Using the spin of an open shell in a 2-RDM bound: 7 electrons in 6 orbitals of the radical [NH]C1=CC1

The radical C₃H₄N (SMILES [NH]C1=CC1, with its heavy atoms numbered from the left). Bond lengths in Å: N–C2 1.25. We keep 7 electrons in 6 localized ROHF/6-31G* orbitals of the doublet, and freeze the other 22. Filled in the mean field: 1 = σ(N–C2), 2 = sp(N), 3 = π(N–C2). Half filled: 4 = p(C3). Empty: 5 = π*(N–C2), 6 = σ*(N–C2).

H = Σ h_pq E_pq + ½ Σ (pq|rs)(E_pq E_rs − δ_qr E_ps), where E_pq = a_p†a_q + b_p†b_q, and a and b annihilate up and down electrons. Our bounds are for this finite model, defined by these rounded integrals, with h_pq = h_qp, (pq|rs) = (qp|rs) = (rs|pq) and all others zero. Repulsion integrals under 10 were replaced by their mean field. All energies are in millihartree.
h11 = −4256, h22 = −3416, h33 = −3189, h44 = −1945, h55 = −2716, h66 = −2779, h12 = −158, h14 = 10, h16 = −309, h23 = −1, h24 = −9, h25 = −16, h26 = −110, h34 = 284, h35 = −200, h45 = 399, h46 = 22, h56 = 2
(11|11) = 836, (11|22) = 526, (11|33) = 566, (11|44) = 288, (11|55) = 542, (11|66) = 750, (22|22) = 731, (22|33) = 470, (22|44) = 236, (22|55) = 438, (22|66) = 537, (33|33) = 495, (33|44) = 284, (33|55) = 482, (33|66) = 546, (44|44) = 471, (44|55) = 330, (44|66) = 296, (55|55) = 516, (55|66) = 550, (66|66) = 733
(12|12) = 34, (13|13) = 71, (15|15) = 26, (16|16) = 162, (23|23) = 33, (25|25) = 33, (26|26) = 34, (34|34) = 40, (35|35) = 128, (36|36) = 31, (45|45) = 52, (56|56) = 44
(11|14) = −11, (11|16) = 43, (11|26) = 45, (11|34) = −68, (11|45) = −76, (11|46) = −10, (22|12) = 41, (22|16) = 119, (22|24) = 21, (22|25) = 16, (22|34) = −89, (22|35) = 125, (22|45) = −88, (33|16) = 31, (33|26) = 21, (33|34) = −53, (33|35) = 20, (33|45) = −66, (44|16) = −18, (44|24) = −13, (44|26) = 11, (44|34) = 51, (44|35) = −21, (44|45) = 69, (55|16) = −10, (55|26) = 24, (55|34) = −25, (55|35) = −26, (55|45) = −48, (66|16) = 40, (66|26) = 34, (66|34) = −59, (66|45) = −76
(12|16) = 22, (12|26) = 16, (12|35) = 19, (13|14) = −17, (13|23) = 18, (13|24) = −10, (13|25) = 25, (13|46) = −11, (13|56) = 50, (14|56) = −10, (15|23) = 12, (15|36) = 28, (16|26) = −13, (16|34) = −42, (16|35) = 109, (16|45) = −27, (23|24) = −14, (23|25) = 30, (23|36) = 11, (24|25) = −13, (25|56) = 16, (26|35) = −17, (34|35) = −48, (34|45) = 36, (35|45) = −23

How cheaply can we narrow the window on the energy E of the lowest doublet, and how much comes from its spin alone? The variational 2-RDM (two-electron reduced density matrix) lower bound, or bootstrap, is a semidefinite program. Its unknowns are the one- and two-body moments (expectation values), and it minimizes ⟨H⟩ under conditions that the true state meets. The moments that it finds, the minimizer, need not be those of any state. They can be taken real, and averaged over spin rotations. For an open shell, averaging over rotations makes the program smaller but the bound weaker. We start with the sum rules ⟨N⟩ = 7, ⟨E_pq N⟩ = 7⟨E_pq⟩ and ⟨S²⟩ = ¾, and with ⟨O†O⟩ ≥ 0 for every O that removes two electrons (the P condition), adds two (Q) or moves one (G). Our plan from the start is to take the state with Sz = S in place of the average over rotations. In the first step we compare that with some cheap conditions, and then we set a target for the gap. At each later step we try further conditions, going on to larger ones, up to a limit, if none gains much. We shortlist them by their results, and from that list keep the cheapest that meets the target, or else the cheapest that gains at least nine tenths as much as the best.

For orbital 1, say, α1 = a1†a1, β1 = b1†b1, α1′ = 1 − α1, n1 = E11, m1 = 2 − n1, S1 is its spin, and z1, s1 and d1 project on zero, single and double occupation. A configuration lists the number of electrons in each orbital. The upper bound comes from a trial state, here the lowest doublet eigenvector, at −14113.007. Its main configurations, with their weights rounded down, are 222100 94.6%, 220120 1.7%, 221110 1.5%, 121111 0.64%, 220210 0.40%, 221200 0.37%. Numbers are computed in floating point unless they are called proved. Proved bounds are rounded outwards. Unproved energies and gains can be off by 1 in their last digit, as we round them so that they add up. Working uses the printed numbers, an expectation value given without working uses the unrounded moments, and a 0 may be a small number rounded.

Step 1. P, Q and G give −14120.353, which leaves a gap of 7.346. We show a few of the moments, rounded, in units of 10⁻⁴. We mostly pick ones that differ a lot from the trial state's, or that a test below depends on.
moment | meaning | trial state | minimizer
d6 | σ*(N–C2) doubly occupied | 33 | 53
m1n6 | holes in σ(N–C2) times electrons in σ*(N–C2) | 187 | 248
S1·S4 | spin correlation of σ(N–C2) and p(C3) | −2 | 29
S3·S5 | spin correlation of π(N–C2) and π*(N–C2) | −8 | 12
S4·S5 | spin correlation of p(C3) and π*(N–C2) | −102 | −147
S5·S6 | spin correlation of π*(N–C2) and σ*(N–C2) | −30 | −46
E53 | an electron from π(N–C2) to π*(N–C2) | −268 | −249
Against the trial state, the minimizer changes the terms of H that move no electrons by +9.46. Among the others, it saves most on moving an electron from π(N–C2) to π*(N–C2) (−4.07), then two electrons from σ(N–C2) and π(N–C2) to π*(N–C2) and σ*(N–C2) (−3.76), then a pair from π(N–C2) to π*(N–C2) (−2.72).

In this step we search separately for inequalities that involve the total spin, and reserve up to two numbered tests for them, even if other kinds of test promise more. To find the other numbered tests, we scan thousands of simple inequalities and equations at the minimizer, and pick a few that it breaks, favouring short ones with a large estimated gain.

(1) Let T = S1 + S3, the spin of σ(N–C2) and π(N–C2), and R = S − T. They must couple to spin ½, so T·S = ½(S² + T² − R²) is 0 if T² = 0, and otherwise has these ranges: T² = ¾, −¼ to ¾; T² = 2, −½ to 1. So T² − T·S ≥ 0.
⟨T·R⟩ = ⟨S1·S2 + S1·S4 + S1·S5 + S1·S6 + S2·S3 + S3·S4 + S3·S5 + S3·S6⟩ = 3 + 29 + 31 + (−42) + 1 + (−31) + 12 + 25 = 28
With T·S = T² + T·R, ⟨T² − T·S⟩ = ⟨−T·R⟩ = −28, which is impossible. The trial state gives 63.

(2) The spin of σ*(N–C2) can't pair fully with σ(N–C2) and π*(N–C2) at once. They have spin j ≤ 1, and its product with a spin ½ is at least −(j + 1)/2. So S6·(S1 + S5) ≥ −s6.
⟨s6 + S1·S6 + S5·S6⟩ = 60 + (−42) + (−46) = −28, which is impossible. The trial state gives 7.3.

(3) X = α1′ + α4 − α6 takes integer values, so X(X − 1) ≥ 0.
⟨½X(X − 1)⟩ = ⟨α6 + α1′α4 − α1′α6 − α4α6⟩ = 83 + 34 − 76 − 55 = −14, which is impossible. The trial state gives 9.3.

Erdahl's T1 condition is ⟨O†O + OO†⟩ ≥ 0 for any sum O of products of three annihilators. The three-body terms cancel. T2 is like T1, but for products of a creator followed by two annihilators. T2′ extends T2 by letting each of its two squares add its own single annihilators, on any of the same orbitals, to O. Braces limit O to some orbitals. Three sets in braces give the orbitals for each of O's three factors. Doublet or quartet limits O to that spin. We can ask that a few orbitals have a positive reduced density matrix, with only the electron numbers and spins that the other orbitals can complete. Its higher moments are new unknowns, shared with any other condition on those orbitals.
A condition's cost is its number of Lagrange multipliers: one for an equation or inequality, and r(r + 1)/2 for each spin block with r rows, which makes 2034 for P, Q and G. Its least eigenvalue is that of its matrix at the current minimizer, in the moments' units, with a row for each distinct product of operators. Its gain is the rise in the bound when we add it and solve again. A density matrix has a row for each allowed state. Higher moments are chosen to make the least eigenvalue as large as possible, even where kept conditions share them.
Instead of averaging over rotations, we can take the member |ψ⟩ of the multiplet with Sz = S. Its up and down moments are then separate unknowns, the sum rules say that N↑ − 4, N↓ − 3 and S₊ = Σ a_p†b_p annihilate it, and each block has one change in Sz instead of one spin.
To search for good orbitals for a type of condition, we estimate the gains of many choices, solve with up to three of the most promising, and list the best. Other candidates may just take the orbitals of a numbered test. In all we solve with 12 conditions, and list 8.
condition | cost | least eigenvalue | gain
(1) for every choice of orbitals | 15 | – | 0.091
density matrix of {1,5,6} | 104 | −1.6 | 1.209
density matrix of {1,4,6} | 104 | −3.3 | 0.262
T1 on {2,3,4,5} | 220 | −75 | 1.434
doublet T1 on {4,6}{1,2,3,4,5}{1,2,3,5,6} | 1275 | −79 | 3.476
quartet T2 on {1,2,3,4,5,6}†{1,4,5,6}{3,4,5,6} | 1830 | −75 | 3.559
T2′ on {1,2,3,4,5,6}†{3,4}{3,4,5} | 2001 | −115 | 2.154
P, Q and G for Sz = S | 5772 | – | 4.499
Taking Sz = S gains most in this table, but we put a low cap on the others' cost. Adding all of T1 instead would gain 5.480 at a cost of 2695. As planned, we take Sz = S from now on, and the gap falls to 2.847. We set a target of 0.2.

Step 2.
moment | meaning | trial state | minimizer
n5 | electrons in π*(N–C2) | 645 | 705
n5n6 | electrons in π*(N–C2) times electrons in σ*(N–C2) | 80 | 135
α4 − β4 | spin density of p(C3) | 9713 | 9658
α5 − β5 | spin density of π*(N–C2) | 102 | 127
S3·S6 | spin correlation of π(N–C2) and σ*(N–C2) | 17 | 24

The negative eigenvalues of the whole T1 matrix, over spin orbitals, add up to −450 in those units, with most weight on products of the orbitals 136 (11%), 156 (7%), 126 (7%) and 345 (6%). Those of T2 add up to −2293, led by 5†16 (4%), 6†36 (4%), 6†56 (3%) and 6†16 (3%).

(4) This tests the spins and occupations of σ(N–C2), π*(N–C2) and σ*(N–C2) with the T2 operators u = b5†b1b6, v = a5†a1b6 and w = b5†b2b6, writing (u,v) for ⟨u†v + vu†⟩.
(u,u) = ⟨β1β5′β6 + β1′β5β6′⟩ = ⟨β6 + β1′β5 − β1′β6 − β5β6⟩ = 78 + 20 − 72 − 21 = 5
(v,v) = ⟨α1α5′β6 + α1′α5β6′⟩ = ⟨β6 + α1′α5 − α1′β6 − α5β6⟩ = 78 + 25 − 42 − 48 = 13
(w,w) = ⟨β2β5′β6 + β2′β5β6′⟩ = ⟨β6 + β2′β5 − β2′β6 − β5β6⟩ = 78 + 20 − 17 − 21 = 60
(u,v) = ⟨a1†b5†b1a5⟩ = −18
(u,w) = ⟨−b2†b1β5 + b2†b1β6⟩ = −6 + 13 = 7
(v,w) = ⟨a5†b2†b5a1⟩ = 5
For O = 5u + 4v − w, (O,O) = 25(5) + 16(13) + 60 + 40(−18) − 10(7) − 8(5) = −437, which is impossible. The trial state gives 321. Mixing in 437/758 ≈ 58% of the trial state would repair it, so alone it can close at most that much of the gap.

(5) In a doublet, the spins of p(C3) and π*(N–C2) are correlated equally along every axis, since S4·S5 − 3 S4z S5z has spin 2, which can't couple ½ to ½.
⟨S4·S5 − 3 S4z S5z⟩ = ⟨−½ α4α5 + ½ β4α5 + ½ α4β5 − a4†b5†b4a5 − ½ β4β5⟩ = −½(294) + ½(162) + ½(281) − 82 − ½(7) = −11, which is impossible.

(6) The spin of π(N–C2) can couple to σ*(N–C2) only while that holds one electron, and S3·S6 is −¾ in a singlet and ¼ in a triplet. So S3·S6 ≤ ¼ s6.
⟨¼ s6 − S3·S6⟩ = ¼(62) − 24 = −8.5, which is impossible. The trial state gives 2.5. So alone it can close at most 8.5/11 ≈ 77% of the gap.

Spin-resolved P, Q and G count only the part of O|ψ⟩ whose spin equals its Sz = M ≥ 0. With O′ = [S₊, O] and O″ = [S₊, O′], its squared norm is ⟨O†O⟩ − ⟨O′†O′⟩/(2M + 2) + ⟨O″†O″⟩/(2(2M + 2)(2M + 3)). The quadrupole sum rules say that all two-body operators of spin 2 have zero expectation in a doublet.
We solve with 18 conditions, and list 12. From a long list like this one we also drop some at random, but never the best of all.
condition | cost | least eigenvalue | gain
(6) alone | 1 | – | 0.081
(4) alone | 1 | – | 0.068
(6) for every choice of orbitals | 30 | – | 0.102
T2 on {5}†{6}{1,2} | 48 | −11 | 0.089
quadrupole sum rules | 120 | – | 0.331
density matrix of {1,5,6} | 218 | – | 0.371
spin-resolved Q | 786 | −10 | 0.061
spin-resolved P | 786 | −9.8 | 0.044
T2 on {3,5,6}†{1,6}{1,5,6} | 1212 | −13 | 0.474
T2 on {1,5,6} | 1422 | −13 | 0.231
T1 on {5,6}{1,2,3}{1,2,3,5} | 1422 | −14 | 0.893
spin-resolved G | 3294 | −21 | 0.489
We keep T1 on {5,6}{1,2,3}{1,2,3,5}, and the gap falls to 1.954.

Step 3.
moment | meaning | trial state | minimizer
n5 | electrons in π*(N–C2) | 645 | 686
z1 | σ(N–C2) empty | 29 | 34
α3 − β3 | spin density of π(N–C2) | 185 | 199
α4 − β4 | spin density of p(C3) | 9713 | 9675
E51E63 | electrons from σ(N–C2) to π*(N–C2) and from π(N–C2) to σ*(N–C2) | 96 | −56

The negative eigenvalues of T1 add up to −259, led by 156 (8%), 146 (7%), 136 (6%) and 145 (5%). Those of T2 add up to −1367, led by 3†16 (3%), 5†16 (3%), 1†16 (3%) and 1†15 (3%).

(7) This tests the spins and occupations of σ(N–C2), π(N–C2) and σ*(N–C2) with the T2 operators u = b1†a1a6, v = b3†a3a6, w = b2†a3a5 and x = b5†a5a6.
(u,u) = ⟨α1β1′α6 + α1′β1α6′⟩ = ⟨α1′ − α1′β1′ − α1′α6 + β1′α6⟩ = 71 − 34 − 68 + 39 = 8
(v,v) = ⟨α3β3′α6 + α3′β3α6′⟩ = ⟨α3′ − α3′β3′ − α3′α6 + β3′α6⟩ = 274 − 228 − 18 + 39 = 67
(w,w) = ⟨β2′α3α5 + β2α3′α5′⟩ = ⟨α3′ − β2′α3′ + β2′α5 − α3′α5⟩ = 274 − 5 + 18 − 268 = 19
(x,x) = ⟨α5β5′α6 + α5′β5α6′⟩ = ⟨β5 − α5β5 + α5α6 − β5α6⟩ = 287 − 199 + 18 − 41 = 65
(u,v) = ⟨−a1†b3†b1a3⟩ = −25
(u,w) = 0
(u,x) = ⟨−a1†b5†b1a5⟩ = 13
(v,w) = ⟨−a6†b2†b3a5⟩ = −10
(v,x) = ⟨−a3†b5†b3a5⟩ = 0
(w,x) = ⟨a6†b2†b5a3⟩ = 5
For O = 5u + 2v + w − x, (O,O) = 25(8) + 4(67) + 19 + 65 + 20(−25) + 10(0) − 10(13) + 4(−10) − 4(0) − 2(5) = −128, which is impossible. The trial state gives 44. So alone it can close at most 128/172 ≈ 74% of the gap.

(8) The spin of σ(N–C2) can't pair fully with π(N–C2) and σ*(N–C2) at once. They have spin j ≤ 1. So S1·(S3 + S6) ≥ −s1.
⟨s1 + S1·S3 + S1·S6⟩ = 71 + (−36) + (−42) = −7, which is impossible. The trial state gives 4.7. So alone it can close at most 7/11.7 ≈ 60% of the gap.

We solve with 27 conditions, and list 12.
condition | cost | least eigenvalue | gain
(7) alone | 1 | – | 0.065
(8) alone | 1 | – | 0.069
(7) with any coefficients | 10 | −4.0 | 0.067
quadrupole sum rules | 120 | – | 0.158
density matrix of {1,3,6} | 218 | – | 0.115
spin-resolved P | 786 | −8.4 | 0.027
spin-resolved Q | 786 | −4.9 | 0.043
T2′ on {3,4,5} | 1896 | −6.2 | 0.056
T1 on {1,2,3,5,6} | 2660 | −7.1 | 0.423
spin-resolved G | 3294 | −13 | 0.341
all of T1 | 8610 | −13 | 1.195
T2 on {1,2,4,6}†{1,6}{3,4,5,6} | 8644 | −8.4 | 0.484
We keep all of T1, and the gap falls to 0.759.

Step 4. The unit is now 10⁻⁵.
moment | meaning | trial state | minimizer
m2 | holes in sp(N) | 290 | 377
m2n6 | holes in sp(N) times electrons in σ*(N–C2) | 160 | 290
α2 − β2 | spin density of sp(N) | 2 | 49
α4 − β4 | spin density of p(C3) | 97125 | 97027
E61E53 | electrons from σ(N–C2) to σ*(N–C2) and from π(N–C2) to π*(N–C2) | −14086 | −14383
Against the trial state, the minimizer changes the terms of H that move no electrons by +1.63. Among the others, it saves most on moving two electrons from σ(N–C2) and π(N–C2) to π*(N–C2) and σ*(N–C2) (−0.68), then a pair from σ(N–C2) to σ*(N–C2) (−0.37), then a pair from sp(N) to σ*(N–C2) (−0.32).

The negative eigenvalues of T2 add up to −2214, led by 6†16 (6%), 6†56 (5%), 6†36 (5%) and 5†36 (4%).

(9) In a doublet, the spins of sp(N) and p(C3) are correlated equally along every axis, since 3 S2z S4z − S2·S4 has spin 2, which can't couple ½ to ½.
⟨3 S2z S4z − S2·S4⟩ = ⟨−½ α2′α4 + ½ β2′α4 + ½ α2′β4 + a2†b4†b2a4 − ½ β2′β4⟩ = −½(163) + ½(172) + ½(25) + 4 − ½(59) = −8.5, which is impossible.

We solve with 13 conditions, and list 11.
condition | cost | least eigenvalue | gain
quadrupole sum rules | 120 | – | 0.023
density matrix of {1,2,3} | 218 | – | 0.016
spin-resolved Q | 786 | −7.4 | 0.008
spin-resolved P | 786 | −0.77 | 0.000
density matrices of {1,2,3}, {1,2,4}, {1,2,5} and {1,2,6} | 872 | – | 0.018
T2 on {1,2,3} | 1422 | −7.0 | 0.001
spin-resolved G | 3294 | −38 | 0.084
T2 on {1,2,4,6}†{1,6}{3,4,5,6} | 8644 | −26 | 0.060
T2 on {1,3,5,6}†{1,2,3,5,6}{1,2,3,5,6} | 21380 | −27 | 0.112
T2 on {1,2,3,5,6} | 33350 | −31 | 0.171
T2′ on {1,2,3,4,5,6}†{1,2,3,5,6}{1,2,3,5,6} | 53166 | −53 | 0.469
We keep T2′ on {1,2,3,4,5,6}†{1,2,3,5,6}{1,2,3,5,6}, and the gap falls to 0.290.

We stop here, as the conditions have grown too costly.

The bound falls short of the target. All three spin-resolved conditions and the quadrupole sum rules, in place of our additions, would leave 2.019. Leaving out each addition in turn would lose 0.000, 0.044 and 0.469. For comparison, P, Q and G for Sz = S would leave 0.759 with all of T1 at a cost of 8610, or 0.052 with all of T2′ at a cost of 109632.

For the conditions that we kept, the Lagrange multipliers write H as a constant plus terms with nonnegative expectation values (a sum-of-squares certificate, too long to print). Rounding them and the trial state, checking in exact arithmetic and rounding the result outwards proves −14113.298 ≤ E ≤ −14113.007.
Evaluating the certificate in the trial state shows where the remaining gap is, rounded so as to add up: 0.005 in P, 0.018 in Q, 0.103 in G, 0.036 in all of T1 and 0.128 in T2′ on {1,2,3,4,5,6}†{1,2,3,5,6}{1,2,3,5,6}. The other condition has under 0.001.